Closed-form bounds for benzo[b]chrysene in the Hubbard model

The molecule is C₂₂H₁₄, with the SMILES c1ccc2cc3c(ccc4c5ccccc5ccc34)cc2c1. Its 22 carbons, numbered in that order, have one π orbital each, and the 26 bonds are 1–2–…–19, 20–21–22, 1–22, 4–21, 6–19, 7–20, 10–19 and 11–16. The Hamiltonian is H = −t Σ hᵢⱼ + U Σ nᵢ↑nᵢ↓, where hᵢⱼ = Σσ (c†ᵢσ cⱼσ + h.c.) hops along a bond. Here t = 1 and U = 12, so energies are in units of t.

We bracket E₀, the lowest energy of this finite lattice model with 22 π electrons, from the bond graph and its spectrum. Working figures are rounded, while bounds come from interval arithmetic.

Bounds are rounded outwards (lower ones down, upper ones up), and working figures to the nearest. Gaps and percentages come from the printed bounds.

The graph is bipartite, with the 11 atoms 1, 3, 5, 7, 9, 11, 13, 15, 17, 19 and 21 on one sublattice and 11 on the other, so by Lieb's theorem the ground state has spin 0. Its adjacency matrix A has no zero eigenvalues, and the eigenvalues are ±x, where y = x² solves y¹¹ − 26y¹⁰ + 287y⁹ − … − 121 = 0. So x = 2.525067, 2.289955, 1.968607, 1.592402, 1.495587, 1.357875, 1.162639, 1.095007, 0.823052, 0.704514 and 0.404791. Dropping the repulsion gives E₀ ≥ −2Σx ≥ −30.839.

Langer and Mattis's bound splits H − 66 by spin, into two copies of Tσ + 3Σsᵢ(nᵢσ − ½), where Tσ is one spin's hopping and sᵢ = 2nᵢ,−σ − 1 = ±1 is conserved. With s the diagonal matrix of those signs, each is at least −½tr√(A² + 9 − 3(As + sA)). Changing sign on one sublattice reverses only the last term, so by concavity it can be dropped:
E₀ ≥ 66 − tr√(A² + 9) ≈ 66 − 2(3.9212 + 3.7741 + 3.5882 + 3.3964 + 3.3521 + 3.2930 + 3.2174 + 3.1936 + 3.1109 + 3.0816 + 3.0272) = −7.9114, and the certified bound is E₀ ≥ −7.912.

Counting closed walks avoids the eigenvalues. From tr A² = 52, Jensen's inequality gives E₀ ≥ 66 − 22√(26/11 + 9) ≥ −8.162. The graph has 26 bonds, 38 two-bond paths, 56 three-bond paths, eight three-armed stars and five 6-cycles, so tr A⁴ = 2×26 + 4×38 = 204 and tr A⁶ = 2×26 + 12×38 + 6×56 + 12×8 + 12×5 = 1000. The Gauss rule with these moments of y = x² has nodes at the roots of 223y² − 1424y + 1298, 1.10153 and 5.28412, with weights 15.36145 and 6.63855. It can only overestimate √(y + 9), whose fourth derivative is negative, so E₀ ≥ −7.914, which recovers 99% of the 0.250 that Jensen lost.

For upper bounds, let the two spins fill the negative levels of −A with opposite staggered potentials ±Δ. At Δ = 5.8, with ω = √(x² + Δ²), each eigenvalue ±x contributes −x²/ω to the hopping energy and Δ/ω to the total staggered moment.

x | eigenvalues | ω | x²/ω | Δ/ω
2.525067 | 2 | 6.32582 | 1.00793 | 0.91688
2.289955 | 2 | 6.23570 | 0.84095 | 0.93013
1.968607 | 2 | 6.12498 | 0.63272 | 0.94694
1.592402 | 2 | 6.01463 | 0.42160 | 0.96432
1.495587 | 2 | 5.98972 | 0.37344 | 0.96833
1.357875 | 2 | 5.95683 | 0.30953 | 0.97367
1.162639 | 2 | 5.91538 | 0.22851 | 0.98049
1.095007 | 2 | 5.90246 | 0.20314 | 0.98264
0.823052 | 2 | 5.85811 | 0.11564 | 0.99008
0.704514 | 2 | 5.84263 | 0.08495 | 0.99270
0.404791 | 2 | 5.81411 | 0.02818 | 0.99757

The hopping energy is −8.49318, and the moment per atom is m = 0.967614. Each atom's double occupancy is (1 − mᵢ²)/4, and uneven moments only lower the total, so this spin-density wave's repulsion is at most 66(1 − m²) ≈ 4.20573, and E₀ ≤ −4.287.

A product of singlets puts the six-electron ground state on the hexagons {1, 2, 3, 4, 21, 22}, {6, 7, 8, 9, 10, 19} and {11, 12, 13, 14, 15, 16} (at most −1.3998 each) and the two-electron one on 17–18 (6 − √40 = −0.3246), and leaves one electron on each of atoms 5 and 20. The other seven bonds average to zero, so E₀ ≤ −4.523.

With the product of singlets, −7.912 ≤ E₀ ≤ −4.523, a gap of 75% of that state's binding energy from separate atoms. Redoing the closed-form constructions at other U, with Δ retuned (to 0, the free determinant, for U ≤ 2), gives:

U | E₀ ≥ | ≤ spin-density wave | ≤ product of singlets | gap to the best of these
0.5 | −28.248 | −28.088 | −23.591 | 0.57%
1 | −25.961 | −25.338 | −21.364 | 2.5%
2 | −22.164 | −19.838 | −17.464 | 12%
4 | −16.805 | −11.937 | −11.834 | 41%
8 | −10.913 | −6.349 | −6.616 | 65%
16 | −6.153 | −3.230 | −3.427 | 80%